# A lower bound on the energy of every unrestricted Hartree–Fock determinant with a given spin projection: 7 electrons in 5 orbitals of the radical N[CH]Cl

The radical CH₃ClN (SMILES N[CH]Cl). Bond lengths in Å: C–H6 1.08. We keep 7 electrons in 5 localized ROHF/def2-SVP orbitals of the doublet, and freeze the other 26. Filled in the mean field: 1 = σ(C–H6), 2 = p(Cl), 3 = p′(Cl). Half filled: 4 = sp(C). Empty: 5 = σ*(C–H6).

H = Σ h_pq E_pq + ½ Σ (pq|rs) (E_pq E_rs − δ_qr E_ps), where E_pq = a†_p↑ a_q↑ + a†_p↓ a_q↓. It is defined by these rounded integrals, in units of 10 millihartree, with h_pq = h_qp and (pq|rs) = (qp|rs) = (rs|pq). Any others are zero.
h11 = −285, h22 = −265, h33 = −264, h44 = −229, h55 = −190, h12 = −1, h13 = 5, h14 = −2, h15 = −22, h24 = 2, h45 = 1
(11|11) = 72, (11|22) = 25, (11|33) = 24, (11|44) = 45, (11|55) = 64, (22|22) = 51, (22|33) = 46, (22|44) = 29, (22|55) = 25, (33|33) = 53, (33|44) = 27, (33|55) = 24, (44|44) = 52, (44|55) = 44, (55|55) = 64
(14|14) = 4, (15|15) = 15, (23|23) = 3, (24|24) = 3, (45|45) = 3
(11|13) = 1, (11|14) = −1, (11|15) = 2, (11|24) = −5, (11|25) = 1, (11|35) = −2, (11|45) = 2, (22|13) = −1, (22|15) = 3, (22|24) = 5, (22|25) = −1, (22|35) = 1, (22|45) = −1, (33|13) = −1, (33|15) = 3, (33|24) = 4, (33|25) = −1, (33|35) = 2, (33|45) = −1, (44|14) = 3, (44|15) = 10, (44|24) = −5, (44|35) = −1, (55|13) = 1, (55|14) = −1, (55|24) = −4, (55|25) = 1, (55|35) = −2, (55|45) = 1
(12|14) = −1, (13|15) = −1, (14|15) = 1, (14|45) = 2, (15|24) = −1, (15|45) = −2, (23|34) = 1, (24|35) = 1

Proved bounds are rounded outwards, and the gaps between them come from the printed numbers. Means, estimates and other approximate numbers below are rounded one at a time, so a list of them can miss its exact total in the last digit, and one that shows as zero may just be small.

Let E be the lowest energy of any single determinant with four up and three down electrons, whose orbitals are real combinations of these and may differ between the spins. A self-consistent field calculation finds only a stationary point. The aim is to prove how far below it the global minimum can be.

## The energy as a quadratic polynomial

A determinant is described by a density matrix γ for each spin, which is symmetric, has γ² = γ, and has the number of electrons as its trace. The mean-field determinant |222↑0⟩ has the energy −1112. If δ↑ and δ↓ are the changes in γ from it, and δ is their sum, the energy changes by exactly
Σ_σ tr F_σ δ_σ + ½ Σ (pq|rs) δ_pq δ_rs − ½ Σ_σ Σ (pr|qs) δ_σpq δ_σrs.
Its Fock matrix F_σpq = h_pq + Σ (pq|rs)(γ↑ + γ↓)_rs − Σ (pr|qs) γ_σrs is
for spin up: F11 = −74, F22 = −49, F33 = −47, F44 = −34, F55 = 62, F12 = −1, F13 = 3, F14 = −3, F24 = 5, F25 = −1
for spin down: F11 = −70, F22 = −46, F33 = −47, F44 = 18, F55 = 65, F12 = −1, F13 = 3, F15 = 2, F25 = −1
The exchange term makes this polynomial non-convex. But we may add Σ_σ tr Λ_σ (γ_σ² − γ_σ) for any symmetric matrices Λ, as that is zero for every determinant. It adds tr Λ δ² to the quadratic part. If that makes it positive definite, completing the square gives a lower bound. We settle for the first such bound that comes within 2 millihartree of our upper bound, if one does.

## The natural multipliers

To cancel the linear terms among the filled orbitals and among the empty ones, take Λ = γ (μ − F) γ + (1 − γ)(F − μ)(1 − γ), where μ is free because the trace of δ_σ is zero. That leaves only the elements of F between filled and empty orbitals, which vanish at a stationary point. Choose μ to make the quadratic part as positive as possible:
for spin up, μ = 27: Λ11 = 101, Λ22 = 76, Λ33 = 74, Λ44 = 61, Λ55 = 35, Λ12 = 1, Λ13 = −3, Λ14 = 3, Λ24 = −5
for spin down, μ = −12: Λ11 = 58, Λ22 = 34, Λ33 = 35, Λ44 = 30, Λ55 = 77, Λ12 = 1, Λ13 = −3

Two kinds of change are most likely to make the quadratic part negative, because they move the two spins oppositely and so cost no Coulomb energy. Let Δ = F_aa − F_ii, averaged over the spins that move. Rotating a filled orbital i towards an empty one a, with δ↑_ia = −δ↓_ia = x, gives 2x² (Δ − (ii|aa) − (ia|ia)). Moving occupation, with δ↑_aa = −δ↑_ii = −δ↓_aa = δ↓_ii = x, gives 2x² (Δ − ½ (ii|ii) − ½ (aa|aa) + (ia|ia)). When only one spin can move, either kind gives x² (Δ − (ii|aa) + (ia|ia)).

| i → a | Δ | bracket for rotating | bracket for moving occupation |
| --- | --- | --- | --- |
| 1 → 4, down only | 88 | 47 | 47 |
| 1 → 5 | 135.5 | 56.5 | 82.5 |
| 2 → 4, down only | 64 | 38 | 38 |
| 2 → 5 | 111 | 86 | 53.5 |
| 3 → 4, down only | 65 | 38 | 38 |
| 3 → 5 | 110.5 | 86.5 | 52 |
| 4 → 5, up only | 96 | 55 | 55 |

An exact Cholesky factorization shows that the quadratic part is positive definite on traceless δ↑ and δ↓. Its lowest eigenvalue, for tr δ↑² + tr δ↓² = 1, is about 12. Completing the square on the linear terms that remain puts the polynomial's minimum at most 0.08 below −1112, so E ≥ −1112.08.

Going downhill numerically from 40 random starts gets only about 0.077 below the mean field, so we keep the mean-field determinant.

## What correlation adds

Let E′ be the lowest energy of any state of 7 electrons.

H is small enough to diagonalize numerically, so we use the ground state and its energy to choose a short trial state, allowing up to six configurations and 20 determinants in all. For an upper bound, mix these configurations, where |222↑0⟩ means a†_1↑ a†_1↓ a†_2↑ a†_2↓ a†_3↑ a†_3↓ a†_4↑ acting on the vacuum, and so on:
φ1 = |222↑0⟩
φ2 = |022↑2⟩
φ3 = |↑22↑↓⟩ − |↑22↓↑⟩
The determinant |222↑0⟩ has the energy −2·285 − 2·265 − 2·264 − 229 + 72 + 51 + 53 + 4·25 + 4·24 + 2·45 + 4·46 + 2·29 + 2·27 − 4 − 2·3 − 3 = −1112. By the Slater–Condon rules, the lower triangle of ⟨φi|H + 1112|φj⟩ is
φ1: 0
φ2: 15, 181
φ3: −4, 4, 167
Take ψ′ = 50 φ1 − 4 φ2 + φ3. Then ⟨ψ′|H + 1112|ψ′⟩ = −3369 and ⟨ψ′|ψ′⟩ = 2518, so E′ ≤ −1112 − 3369/2518 ≤ −1113.33.

So no such determinant comes within 1.25 of the true energy.

## Result

So −1112.08 ≤ E ≤ −1112.00 is proved for this Hamiltonian. No such determinant is more than 0.08 below the mean-field one.

# The same method for 5 electrons in 4 orbitals of the radical [N]=[SiH2] with its Si–H4 bond stretched to 1.95 Å

The radical H₂NSi (SMILES [N]=[SiH2]), with its Si–H4 bond stretched from 1.46 to 1.95 Å. We keep 5 electrons in 4 localized ROHF/6-31G orbitals of the doublet, and freeze the other 18. Filled in the mean field: 1 = sp(N), 2 = σ(Si–H4). Half filled: 3 = p(N). Empty: 4 = σ*(Si–H4).

H = Σ h_pq E_pq + ½ Σ (pq|rs) (E_pq E_rs − δ_qr E_ps), where E_pq = a†_p↑ a_q↑ + a†_p↓ a_q↓. It is defined by these rounded integrals, in units of 5 millihartree, with h_pq = h_qp and (pq|rs) = (qp|rs) = (rs|pq). Any others are zero.
h11 = −463, h22 = −308, h33 = −401, h44 = −251, h12 = 5, h13 = −3, h14 = −9, h23 = −18, h24 = −9, h34 = 22
(11|11) = 149, (11|22) = 37, (11|33) = 120, (11|44) = 47, (22|22) = 93, (22|33) = 42, (22|44) = 87, (33|33) = 124, (33|44) = 52, (44|44) = 88
(13|13) = 18, (14|14) = 3, (23|23) = 2, (24|24) = 24, (34|34) = 6
(11|12) = −1, (11|13) = 1, (11|14) = 11, (11|23) = 8, (11|24) = 6, (11|34) = −18, (22|12) = 1, (22|14) = −5, (22|23) = −6, (22|24) = −10, (22|34) = 8, (33|12) = −2, (33|13) = 1, (33|14) = 6, (33|23) = 9, (33|24) = 6, (33|34) = −17, (44|12) = 1, (44|14) = −4, (44|23) = −4, (44|24) = −10, (44|34) = 6
(12|13) = 1, (12|23) = −1, (12|24) = −2, (12|34) = 1, (13|14) = −5, (14|23) = 1, (14|24) = 1, (14|34) = −2, (23|24) = 5, (23|34) = −3, (24|34) = −4

Let E be the lowest energy of any single determinant with three up and two down electrons, whose orbitals are real combinations of these and may differ between the spins.

## The energy as a quadratic polynomial

The mean-field determinant |22↑0⟩ has the energy −1249.
Its Fock matrix F_σpq = h_pq + Σ (pq|rs)(γ↑ + γ↓)_rs − Σ (pr|qs) γ_σrs is
for spin up: F11 = −138, F22 = −101, F33 = −97, F44 = 36, F12 = 3, F13 = −1, F23 = −9, F24 = 2, F34 = 2
for spin down: F11 = −120, F22 = −99, F33 = 27, F44 = 42, F12 = 3, F24 = −1, F34 = −15

## The natural multipliers

Choose μ to make the quadratic part as positive as possible:
for spin up, μ = −7: Λ11 = 131, Λ22 = 94, Λ33 = 90, Λ44 = 43, Λ12 = −3, Λ13 = 1, Λ23 = 9
for spin down, μ = −37: Λ11 = 83, Λ22 = 62, Λ33 = 64, Λ44 = 79, Λ12 = −3, Λ34 = −15

| i → a | Δ | bracket for rotating | bracket for moving occupation |
| --- | --- | --- | --- |
| 1 → 3, down only | 147 | 45 | 45 |
| 1 → 4 | 168 | 118 | 52.5 |
| 2 → 3, down only | 126 | 86 | 86 |
| 2 → 4 | 139 | 28 | 72.5 |
| 3 → 4, up only | 133 | 87 | 87 |

Here the quadratic part isn't positive. Its lowest eigenvalue, for tr δ↑² + tr δ↓² = 1, is about −1.2. For example, with the nonzero elements
δ↑11 = 3, δ↑22 = −2, δ↑33 = 5, δ↑44 = −6, δ↑14 = 1, δ↑23 = 1, δ↑24 = 5, δ↑34 = −3, δ↓11 = −4, δ↓22 = 5, δ↓33 = −5, δ↓44 = 4, δ↓14 = −1, δ↓23 = −3, δ↓24 = −5, δ↓34 = 2
it is −253. Either there is a lower determinant, or these multipliers are too weak to show that there isn't.

## A lower determinant

Going downhill numerically from 40 random starts, and keeping the lowest result, leads to these orbitals, as unnormalized combinations of orbitals 1 to 4:
for spin up: (1, 0, 0, 0), (0, 1, 0, −0.06) and (0, 0, 1, −0.01)
for spin down: (1, 0, 0, 0) and (0, 1, 0.02, 0.05)
Its occupations are about (2.00, 1.99, 1.00, 0.01), and its mean of S² is about 0.76. Evaluating its energy exactly gives E ≤ −1249.20, which is about 0.20 below the mean field.

Its Fock matrix, which the working uses unrounded, has these elements, apart from any that round to zero:
for spin up: F11 = −137.5, F22 = −102.1, F33 = −97.1, F44 = 34.6, F12 = 2.6, F13 = −0.8, F14 = 0.2, F23 = −8.1, F24 = 8.4, F34 = 1.9
for spin down: F11 = −119.4, F22 = −97.8, F33 = 27.5, F44 = 42.9, F12 = 3.4, F13 = −0.1, F23 = −1.5, F24 = −7, F34 = −14.9

Use the same rule for Λ, about this determinant. Choose μ to make the quadratic part as positive as possible, and round:
for spin up, μ = −4: Λ11 = 133.5, Λ22 = 98.4, Λ33 = 93.1, Λ44 = 39.4, Λ12 = −2.6, Λ13 = 0.8, Λ14 = 0.1, Λ23 = 8.2, Λ24 = −3.6, Λ34 = −1
for spin down, μ = −38: Λ11 = 81.4, Λ22 = 60.2, Λ33 = 65.6, Λ44 = 81.2, Λ12 = −3.3, Λ13 = −0.1, Λ14 = −0.2, Λ23 = 0.6, Λ24 = −0.8, Λ34 = −14.8

An exact Cholesky factorization shows that the quadratic part is positive definite on traceless δ↑ and δ↓. Its lowest eigenvalue, for tr δ↑² + tr δ↓² = 1, is about 0.0031. Completing the square on the linear terms that remain puts the polynomial's minimum at most 1.46 below −1249.2, so E ≥ −1250.66.

## Tuning all the multipliers

Large enough multipliers always make the quadratic part positive, but they leave a linear term, and completing the square then costs something. Tuning all the multipliers numerically for the best bound, with a safety margin so that the quadratic part stays positive when they are rounded, gives
for spin up: Λ11 = 126, Λ22 = 91, Λ33 = 85.6, Λ44 = 46.7, Λ12 = −2.6, Λ13 = 0.8, Λ14 = 0.1, Λ23 = 8.2, Λ24 = −2.7, Λ34 = −0.9
for spin down: Λ11 = 88.3, Λ22 = 67, Λ33 = 58.8, Λ44 = 74.5, Λ12 = −3.3, Λ13 = −0.1, Λ14 = −0.2, Λ23 = 0.9, Λ24 = −0.1, Λ34 = −14.7
and, in place of any earlier ones, the nonnegative products to subtract are 15.1 γ↑44 γ↓44.

An exact Cholesky factorization shows that the quadratic part is positive definite on traceless δ↑ and δ↓. Its lowest eigenvalue, for tr δ↑² + tr δ↓² = 1, is about 0.38. Completing the square on the linear terms that remain puts the polynomial's minimum at most 0.01 below −1249.2, so E ≥ −1249.21.

## What correlation adds

Let E′ be the lowest energy of any state of 5 electrons.

H is small enough to diagonalize numerically, so we use the ground state and its energy to choose a short trial state, allowing up to six configurations and 20 determinants in all. For an upper bound, mix these configurations, where |22↑0⟩ means a†_1↑ a†_1↓ a†_2↑ a†_2↓ a†_3↑ acting on the vacuum, and so on:
φ1 = |22↑0⟩
φ2 = |20↑2⟩
φ3 = |202↑⟩
φ4 = |2↑↑↓⟩ − 2|2↑↓↑⟩ + |2↓↑↑⟩
The determinant |22↑0⟩ has the energy −2·463 − 2·308 − 401 + 149 + 93 + 4·37 + 2·120 + 2·42 − 18 − 2 = −1249. By the Slater–Condon rules, the lower triangle of ⟨φi|H + 1249|φj⟩ is
φ1: 0
φ2: 24, 159
φ3: −5, 20, 176
φ4: 9, −9, −18, 360
Take ψ′ = 50 φ1 − 8 φ2 + 2 φ3 − φ4. Then ⟨ψ′|H + 1249|ψ′⟩ = −10572 and ⟨ψ′|ψ′⟩ = 2574, so E′ ≤ −1249 − 10572/2574 ≤ −1253.10.

So no such determinant comes within 3.89 of the true energy.

## Result

So −1249.21 ≤ E ≤ −1249.20 is proved for this Hamiltonian. No such determinant is more than 0.01 below the one that was found.

# The same method for 5 electrons in 4 orbitals of the radical [N]=[SiH2] with its Si–H4 bond stretched to 2.75 Å

The radical H₂NSi (SMILES [N]=[SiH2]), with its Si–H4 bond stretched from 1.46 to 2.75 Å. We keep 5 electrons in 4 localized ROHF/6-31G orbitals of the doublet, and freeze the other 18. Filled in the mean field: 1 = sp(N), 2 = σ(Si–H4). Half filled: 3 = p(N). Empty: 4 = σ*(Si–H4).

H = Σ h_pq E_pq + ½ Σ (pq|rs) (E_pq E_rs − δ_qr E_ps), where E_pq = a†_p↑ a_q↑ + a†_p↓ a_q↓. It is defined by these rounded integrals, in units of 5 millihartree, with h_pq = h_qp and (pq|rs) = (qp|rs) = (rs|pq). Any others are zero.
h11 = −459, h22 = −261, h33 = −391, h44 = −253, h12 = 7, h13 = −6, h14 = −14, h23 = −28, h24 = −14, h34 = 29
(11|11) = 147, (11|22) = 34, (11|33) = 118, (11|44) = 49, (22|22) = 76, (22|33) = 40, (22|44) = 72, (33|33) = 120, (33|44) = 53, (44|44) = 75
(12|12) = 1, (13|13) = 18, (14|14) = 5, (23|23) = 4, (24|24) = 25, (34|34) = 8
(11|12) = −2, (11|13) = 2, (11|14) = 14, (11|23) = 12, (11|24) = 6, (11|34) = −22, (22|12) = 1, (22|14) = −5, (22|23) = −6, (22|24) = −8, (22|34) = 8, (33|12) = −2, (33|13) = 3, (33|14) = 7, (33|23) = 12, (33|24) = 6, (33|34) = −20, (44|14) = −4, (44|23) = −3, (44|24) = −6, (44|34) = 5
(12|13) = 2, (12|14) = −1, (12|23) = −1, (12|24) = −3, (12|34) = 1, (13|14) = −5, (13|24) = 1, (13|34) = −1, (14|23) = 2, (14|24) = 1, (14|34) = −3, (23|24) = 7, (23|34) = −4, (24|34) = −5

Let E be the lowest energy of any single determinant with three up and two down electrons, whose orbitals are real combinations of these and may differ between the spins.

## The energy as a quadratic polynomial

The mean-field determinant |22↑0⟩ has the energy −1180.
Its Fock matrix F_σpq = h_pq + Σ (pq|rs)(γ↑ + γ↓)_rs − Σ (pr|qs) γ_σrs is
for spin up: F11 = −145, F22 = −82, F33 = −97, F44 = 4, F12 = 4, F13 = −3, F14 = 1, F23 = −12, F24 = 1, F34 = −1
for spin down: F11 = −127, F22 = −78, F33 = 23, F44 = 12, F12 = 4, F24 = −3, F34 = −21

## The natural multipliers

Choose μ to make the quadratic part as positive as possible:
for spin up, μ = −9: Λ11 = 136, Λ22 = 73, Λ33 = 88, Λ44 = 13, Λ12 = −4, Λ13 = 3, Λ23 = 12
for spin down, μ = −42: Λ11 = 85, Λ22 = 36, Λ33 = 65, Λ44 = 54, Λ12 = −4, Λ34 = −21

| i → a | Δ | bracket for rotating | bracket for moving occupation |
| --- | --- | --- | --- |
| 1 → 3, down only | 150 | 50 | 50 |
| 1 → 4 | 144 | 90 | 38 |
| 2 → 3, down only | 101 | 65 | 65 |
| 2 → 4 | 88 | −9 | 37.5 |
| 3 → 4, up only | 101 | 56 | 56 |

Here the quadratic part isn't positive. Its lowest eigenvalue, for tr δ↑² + tr δ↓² = 1, is about −15. For example, with the nonzero elements
δ↑33 = 1, δ↑44 = −1, δ↑24 = 1, δ↑34 = −1, δ↓23 = −1, δ↓24 = −1
it is −3. Either there is a lower determinant, or these multipliers are too weak to show that there isn't.

## A lower determinant

Going downhill numerically from 40 random starts, and keeping the lowest result, leads to these orbitals, as unnormalized combinations of orbitals 1 to 4:
for spin up: (1, 0, 0, −0.02), (0, 1, 0, −0.42) and (0, 0, 1, 0.15)
for spin down: (1, 0, 0.04, 0.03) and (0, 1, 0.22, 0.47)
Its occupations are about (2.00, 1.64, 1.02, 0.34), and its mean of S² is about 1.23. Evaluating its energy exactly gives E ≤ −1186.29, which is about 6.29 below the mean field.

Its Fock matrix, which the working uses unrounded, has these elements, apart from any that round to zero:
for spin up: F11 = −141, F22 = −83.5, F33 = −91, F44 = −8.5, F12 = 0.7, F13 = −2, F14 = 2.8, F23 = −7.3, F24 = 38.1, F34 = −12.1
for spin down: F11 = −124.5, F22 = −61.1, F33 = 23.3, F44 = 10.8, F12 = 6.5, F13 = −4.2, F14 = −0.5, F23 = −12.3, F24 = −38.3, F34 = −22.5

With the same rule for Λ about this determinant, the best choice is μ = −18 for spin up and μ = −37 for spin down.

The quadratic part's lowest eigenvalue is then about −1.1, which isn't enough.

## Using the limits on the occupations

So far nothing says directly that each occupation lies between 0 and 1. The term (pp|pp) δ↑_pp δ↓_pp can then be negative even for a filled or an empty orbital, by taking one spin's occupation outside that range. But γ↑_pp γ↓_pp and (1 − γ↑_pp)(1 − γ↓_pp) are nonnegative, so we may subtract multiples of them, which cancels part of that term. Tuning for the most positive quadratic part, with a penalty on large multiples, and then rounding, subtract
18(1 − γ↑22)(1 − γ↓22) + 20 γ↑44 γ↓44

Use the same rule for Λ. Choose μ to make the quadratic part as positive as possible, and round:
for spin up, μ = −24: Λ11 = 117.1, Λ22 = 69.5, Λ33 = 68.2, Λ44 = 40.1, Λ12 = −0.1, Λ13 = 1.7, Λ14 = −1.4, Λ23 = 3.7, Λ24 = −14.6, Λ34 = 3.6
for spin down, μ = −40: Λ11 = 84.7, Λ22 = 45, Λ33 = 66.6, Λ44 = 65.2, Λ12 = −4.8, Λ13 = 0.1, Λ14 = −1.1, Λ23 = 1.7, Λ24 = −7.7, Λ34 = −15.8

An exact Cholesky factorization shows that the quadratic part is positive definite on traceless δ↑ and δ↓. Its lowest eigenvalue, for tr δ↑² + tr δ↓² = 1, is about 1.2. Completing the square on the linear terms that remain puts the polynomial's minimum at most 2.04 below −1186.29, so E ≥ −1188.33. That gap includes the value of the subtracted products in this determinant, which is about 1.1.

## Tuning all the multipliers

Tuning all the multipliers numerically for the best bound, with a safety margin so that the quadratic part stays positive when they are rounded, gives
for spin up: Λ11 = 117.6, Λ22 = 69.9, Λ33 = 71, Λ44 = 38.8, Λ12 = −0.1, Λ13 = 1.7, Λ14 = −1.4, Λ23 = 2.7, Λ24 = −15.6, Λ34 = 0.4
for spin down: Λ11 = 85.9, Λ22 = 44.9, Λ33 = 66, Λ44 = 65.5, Λ12 = −4.8, Λ13 = 0.2, Λ14 = −1.1, Λ23 = 1.7, Λ24 = −7.8, Λ34 = −15.6
and, in place of any earlier ones, the nonnegative products to subtract are 112.7(1 − γ↑11)(1 − γ↓11).

An exact Cholesky factorization shows that the quadratic part is positive definite on traceless δ↑ and δ↓. Its lowest eigenvalue, for tr δ↑² + tr δ↓² = 1, is about 0.43. Completing the square on the linear terms that remain puts the polynomial's minimum at most 0.02 below −1186.29, so E ≥ −1186.31.

## What correlation adds

Let E′ be the lowest energy of any state of 5 electrons.

H is small enough to diagonalize numerically, so we use the ground state and its energy to choose a short trial state, allowing up to six configurations and 20 determinants in all. For an upper bound, mix these configurations, where |22↑0⟩ means a†_1↑ a†_1↓ a†_2↑ a†_2↓ a†_3↑ acting on the vacuum, and so on:
φ1 = |22↑0⟩
φ2 = |20↑2⟩
φ3 = |202↑⟩
φ4 = |2↑↑↓⟩ − 2|2↑↓↑⟩ + |2↓↑↑⟩
φ5 = |2↑20⟩
φ6 = |220↑⟩
The determinant |22↑0⟩ has the energy −2·459 − 2·261 − 391 + 147 + 76 + 4·34 + 2·118 + 2·40 − 2·1 − 18 − 4 = −1180. By the Slater–Condon rules, the lower triangle of ⟨φi|H + 1180|φj⟩ is
φ1: 0
φ2: 25, 89
φ3: −7, 25, 121
φ4: 12, −12, −24, 168
φ5: 0, 5, 15, −87, 65
φ6: −1, −7, 4, 45, 4, 56
Take ψ′ = 20 φ1 − 6 φ2 + 2 φ3 − 3 φ4 − 3 φ5 + 2 φ6. Then ⟨ψ′|H + 1180|ψ′⟩ = −4769 and ⟨ψ′|ψ′⟩ = 507, so E′ ≤ −1180 − 4769/507 ≤ −1189.40.

So no such determinant comes within 3.09 of the true energy.

## Result

So −1186.31 ≤ E ≤ −1186.29 is proved for this Hamiltonian. No such determinant is more than 0.02 below the one that was found.